Moment hierarchy for the spin-1/2 Heisenberg model on the stacked triangular lattice, J = (1, 0.3)

Spins 1/2 sit on the infinite stacked triangular lattice (identical layers directly above each other). Its 3D cell has one site (A), and A(1,0,0) is A shifted by (1,0,0) cells. Each cell's four bonds form two symmetry classes:
class 1, J₁ = 1: A–A(1,0,0), A–A(0,1,0), A–A(1,−1,0) (in a layer, making sheets)
class 2, J₂ = 0.3: A–A(0,0,1) (between layers, making chains)
H = Σ J Sᵢ·Sⱼ counts each bond once, with ħ = 1. Bound the ground-state energy per site, e.

Bounds and proved ranges are rounded outwards (lower ends down, upper ends up), and a tiny safety margin can shift even round values. Gaps and percentages come from the printed numbers.

Let c₁, c₂ be the means of ⟨S·S⟩ over each class. Then e = 3c₁ + 0.3 c₂. Squares give a first bound. Their four-spin terms cancel by S×S = iS, and an unbonded pair is given its extreme S·S.
Let S be A's spin, and L₁ the sum over A(1,0,0), A(−1,0,0), A(0,1,0), A(0,−1,0), A(1,−1,0), A(−1,1,0) and L₂ the sum over A(0,0,1), A(0,0,−1). For U = −3.24 S − 0.45 L₁ − 0.21 L₂ + iS×(L₁ + 0.27 L₂) and V = 1.64 + S·(L₁ + 0.27 L₂),
  0 ≤ U†·U + V² = 10.5628 + 10.776 S·L₁ + 3.8097 S·L₂ + 0.9525 L₁² + 0.594 L₁·L₂ + 0.098775 L₂².
On average S·L₁ = 6c₁, S·L₂ = 2c₂, L₁² ≤ 9 + 12c₁, L₁·L₂ ≤ 3 and L₂² ≤ 2, so 76.086 c₁ + 7.6194 c₂ ≥ −21.11485.
Multiplying by 0.03943 gives e ≥ −0.83256 + R, with the remainder R = −0.00008 c₁ − 0.00044 c₂ (rounded away from zero). Since c₁ ≤ 1/4 and c₂ ≤ 1/4, R ≥ −0.00013. So e ≥ −0.8327.

Any state bounds e from above. These repeat a unit along the given cell vectors, perhaps with commuting or disjoint gates on top, so that interval arithmetic can evaluate them on the infinite lattice.
optimized unit | repeated by | e ≤
six unentangled spins | (2,−1,0) (1,1,0) (0,0,2) | −0.45 + 10⁻⁶
six spins with 24 commuting gates exp(−iθSᶻSᶻ), one a bond, in local axes | (2,−1,0) (1,1,0) (0,0,2) | −0.5590
one 12-site cluster | (2,0,1) (2,−2,−1) (0,2,−1) | −0.5146
one 11-site cluster joined by two 4-site and one 3-site gate | (2,−1,0) (1,−2,2) (0,2,1) | −0.5488

The matrix ⟨P†Q⟩ over any list of operators is positive semidefinite in every state. A ground state averaged over symmetries keeps its energy, so entries can be equated under translations and 24 point operations, and many vanish or coincide by spin symmetries and time reversal. Optimizing over the remaining entries, or moments, is a semidefinite program, whose dual certificate is verified in interval arithmetic. The list is centred on A, with 1 included, and reach is the sum of an operator's sites' distances from the centre, in bonds. For example, with A, A(1,0,0), A(0,0,1) as sites 0 to 2, the matrix's real part, summed over components, includes
P \ Q | S₀ | S₁ | S₂ | iS₀×S₁ | iS₀×S₂
S₀ | 3/4 | c₁ | c₂ | −c₁ | −c₂
S₁ | c₁ | 3/4 | ⟨S₁·S₂⟩ | c₁ | 0
S₂ | c₂ | ⟨S₁·S₂⟩ | 3/4 | 0 | c₂
iS₀×S₁ | −c₁ | c₁ | 0 | 3/8 − (1/2)c₁ | (1/2)⟨S₁·S₂⟩
iS₀×S₂ | −c₂ | 0 | c₂ | (1/2)⟨S₁·S₂⟩ | 3/8 − (1/2)c₂

rung | operators added (how many) | moments | e ≥ | relative gap to −0.5590 | uncertified c₁, c₂ | seconds
1 | Sᵢ to reach 1 (9) | 6 | −1.3501 | 142% | −0.375, −0.750 | <0.1
2 | Sᵢ to reach 2 (35) | 21 | −1.3501 | 142% | −0.375, −0.750 | <0.1
3 | Sᵢ·Sⱼ on bonds to reach 5 (198) | 207 | −0.9041 | 62% | −0.250, −0.514 | 0.3
4 | Sᵢ×Sⱼ on bonds to reach 4 (82) | 345 | −0.6848 | 23% | −0.205, −0.233 | 0.5
5 | rank-2 SᵢSⱼ on bonds to reach 5 (198) | 569 | −0.6848 | 23% | −0.205, −0.233 | 1
6 | products of spins two steps apart to reach 2 (144) | 1307 | −0.6635 | 19% | −0.200, −0.214 | 4
7 | three-spin products to reach 2 (112) | 1307 | −0.6509 | 16% | −0.195, −0.221 | 3
8 | three-spin products to reach 3 (312) | 1495 | −0.6428 | 15% | −0.193, −0.216 | 9
Rank 2 is the symmetric traceless part of the tensor product, and pairs two steps apart get all three products. Three-spin products live on connected triples, as Sᵢ(Sⱼ·Sₖ) and Sᵢ·(Sⱼ×Sₖ). The levels of a two-arm star require 2c₂ ≥ −1, but rungs 1, 2 and 3 have −1.500, −1.500 and −1.028. Rung 4 has −0.466.

Starting from rung 7's −0.6509, each group of operators is either dropped or extended by one shell, and the extensions' gains were used to choose rung 8:
operators | e ≥ if dropped | next reach (how many) | moments | e ≥ if extended
Sᵢ | −0.6593 | 3 (91) | 1461 | −0.6470
Sᵢ·Sⱼ on bonds | −0.6549 | 6 (252) | 1409 | −0.6504
Sᵢ×Sⱼ on bonds | −0.6588 | 5 (198) | 1307 | −0.6465
rank-2 SᵢSⱼ on bonds | −0.6509 | 6 (252) | 1604 | −0.6509
products of spins two steps apart | −0.6628 | 3 (288) | 1729 | −0.6481
three-spin products | −0.6635 | 3 (312) | 1495 | −0.6428
Dropping three-spin products costs most, 0.0126 or 14% of that rung's gap. Of the extensions that were run, that of three-spin products gains most, 0.0081 or 8.8% of that rung's gap. Adding Sᵢ·Sⱼ on bonds gained 0.446 at first, but only 0.004 of that is lost by dropping them now.

Rung 8 raises the −0.8327 worked out above to −0.6428, with a separate certificate that isn't printed. So −0.6428 ≤ e ≤ −0.5590, which is 0.1090 to 0.1928 below the unentangled state's −0.45. Diagonalizing 12 sites with periods (2,0,1) (2,−2,−1) (0,2,−1) gives an uncertified −0.6377. Minimizing and maximizing a mean under rung 7 and e ≤ −0.5590 bounds it too.
symmetry-averaged mean | rung 8, uncertified | best trial state | proved range
c₁ | −0.193 | −0.167 | −0.202 to −0.146
c₂ | −0.216 | −0.198 | −0.402 to 0.139
S·S on A–A(1,0,1) (2 steps) | 0.097 | not run | −0.088 to 0.138
S·S on A–A(1,1,0) (2 steps) | 0.185 | not run | ≥ −0.061
S·S on A–A(1,1,1) (3 steps) | −0.202 | not run | −0.334 to 0.225
S·S on A–A(2,0,1) (3 steps) | 0.093 | not run | ≥ −0.296
S·S on A–A(1,1,2) (4 steps) | 0.225 | not run | not run

At other values of the spin S, rung 7 and a state with commuting gates, its repeating unit and angles chosen afresh for each row, give these bounds, beside the rung's uncertified means, all divided by S²:
S | e/S² ≥ | e/S² ≤ | relative gap | c₁ | c₂ | S·S on A–A(1,0,1)
1 | −2.1795 | −2.0273 | 7.5% | −0.63 | −0.96 | 0.45
3/2 | −2.0429 | −1.9512 | 4.7% | −0.58 | −0.98 | 0.47
2 | −1.9777 | −1.9132 | 3.4% | −0.56 | −0.98 | 0.47
5/2 | −1.9398 | −1.8905 | 2.6% | −0.55 | −0.99 | 0.48
3 | −1.9151 | −1.8753 | 2.1% | −0.54 | −0.99 | 0.48